The ³H terms of h⁴ with a reversed quadrupole force: a test of Hund's first rule by pair counting

Four electrons occupy the 22 states of one l = 5 shell, without spin–orbit coupling. With n_λ the number of pairs of orbital angular momentum λ,
H = 100 n₀ − 84 n₁ − 49 n₂ − 72 n₃ − 14 n₄ − 6 n₅ + 49 n₆ + 41 n₇ + 59 n₈ − 18 n₉ − 39 n₁₀,
scaled and rounded from Coulomb repulsion on a sphere's surface, with the monopole part dropped and the quadrupole part reversed. Bound E, the lowest of the ten ³H terms, and compare it with the term that Hund's rules pick.

Bounds are rounded outwards (lower ones down, upper ones up), the certificate's collected terms down, and the distance to Hund's term down. Gaps and percentages come from the printed numbers.

Hund's term ⁵T occurs once and contains the determinant with m = 5, 4, 3, 2 up. That has n₅ = 7/13, n₇ ≈ 1.70 and n₉ = 64/17, so, from the unrounded numbers, E(⁵T) ≈ −1.43.

Minimizing ⟨H⟩ over mean n_λ ≥ 0, under conditions that every state obeys, bounds E from below. Of the 6 pairs, spin 1 makes Y = n₁ + n₃ + n₅ + n₇ + n₉ = S(S + 1)/2 + 3·4·2/8 = 4 triplets. L = 5 fixes X = 2 n₁ + 6 n₂ + 12 n₃ + 20 n₄ + 30 n₅ + 42 n₆ + 56 n₇ + 72 n₈ + 90 n₉ + 110 n₁₀ at 30 + 4·2·30 = 270. So E ≥ −382.5, at n₁ = 155/44, n₉ = 21/44 and n₁₀ = 2. The squares of the charge and spin multipoles of rank k ≤ 10 can't be negative: G_k = 4 + 2 Σ R_k n_λ ≥ 0 and G′_k = 12 + 2 (Σ_(λ odd) − 3 Σ_(λ even)) R_k n_λ ≥ 0, with the 6j symbol R_k = 11(−1)^λ{5 5 λ; 5 5 k}. With v particles unpaired (the seniority), the quasi-spin Casimir gives n₀ = (4 − v)(20 − v)/44. The levels divide into 1 with v = 2 and 9 with v = 4, so n₀ ≤ 9/11.

Each step imposes the violated condition that raises the bound most. Bounds come from the unrounded minima.
1. G′₁ = 12 + (90 n₀ − 29 n₁ + 81 n₂ − 24 n₃ + 60 n₄ − 15 n₅ + 27 n₆ − 2 n₇ − 18 n₈ + 15 n₉ − 75 n₁₀)/15 is −13/3 there. Imposing G′₁ ≥ 0 gives E ≥ −361.3, at n₁ ≈ 3.1534, n₂ = 5/16, n₉ ≈ 0.84659 and n₁₀ = 27/16. In its place, G₁₀ (which was −1.9) would give −372.3 and G₃ (which was −0.76) would give −380.2.
2. G₁₀ = 4 + (352716 n₀ − 293930 n₁ + 203490 n₂ − 116280 n₃ + 54264 n₄ − 20349 n₅ + 5985 n₆ − 1330 n₇ + 210 n₈ − 21 n₉ + n₁₀)/176358 is −0.895 there. Imposing G₁₀ ≥ 0 gives E ≥ −356.4, at n₁ ≈ 2.18, n₂ = 5/16, n₃ ≈ 1.09, n₉ ≈ 0.722 and n₁₀ = 27/16. In its place, G₃ (which was −1.0) would give −358.2.
Now all 20 hold. For a certificate, subtract the conditions with rounded multipliers, collect terms, and give all 6 pairs the lowest coefficient:
H ≥ H − 3.66 G′₁ − 5.5 G₁₀ − 9.49 (Y − 4) − 0.524 (X − 270)
≥ 113.52 + 67.04 n₀ − 78.30 n₁ − 78.26 n₂ − 78.30 n₃ − 40.82 n₄ − 26.92 n₅ + 20.21 n₆ + 2.69 n₇ + 25.65 n₈ − 78.31 n₉ − 78.35 n₁₀
≥ 113.52 − 6·78.35 ≥ −356.6. The unrounded certificate, which isn't printed, proves the stronger −356.4.

The best ³H vector in 87 determinants, with n_λ ≈ 0.08, 0.52, 0.32, 1.60, 0.26, 0.72, 0.34, 0.14, 0.08, 1.01, 0.92, gives E ≤ −201.7. Its excess of 154.9 over −356.6 comes from the certificate's terms (multiplier times value in the unrounded state), led by 51.43·0.724 for n₅ (24%), 98.56·0.340 for n₆ (22%), 3.66·7.83 for G′₁ (19%), 5.5·2.61 for G₁₀ (9%) and 81.04·0.145 for n₇ (8%). The linear program (4 ms) leaves a gap of 77% of 200.2, that vector's distance to ⁵T. For O cubic in the fermion operators, O†O + OO† ≥ 0 has no three-body part. These T1 and T2 conditions (0.2 s) raise the bound to −341.2 (gap 70%).
So −339.8 ≤ E − E(⁵T) ≤ −200.2, with the lower bound from the run with T1 and T2, whose own certificate isn't printed. The trial state proves that ⁵T isn't the ground term.

Lower and upper bounds on the lowest term of each of these types, measured from ⁵T:
term | how many | linear program | + T1, T2 | at most
³P | 5 | −369.6 | −351.6 | −299.3
³D | 4 | −367.5 | −350.6 | −289.5
³F | 8 | −364.4 | −348.3 | −248.7
³G | 7 | −360.2 | −344.6 | −244.9
³H | 10 | −355.0 | −339.8 | −200.2
³I | 8 | −348.7 | −333.6 | −185.4
³K | 10 | −341.4 | −326.2 | −146.6
³L | 8 | −333.0 | −317.7 | −180.3
³M | 9 | −323.4 | −307.9 | −264.9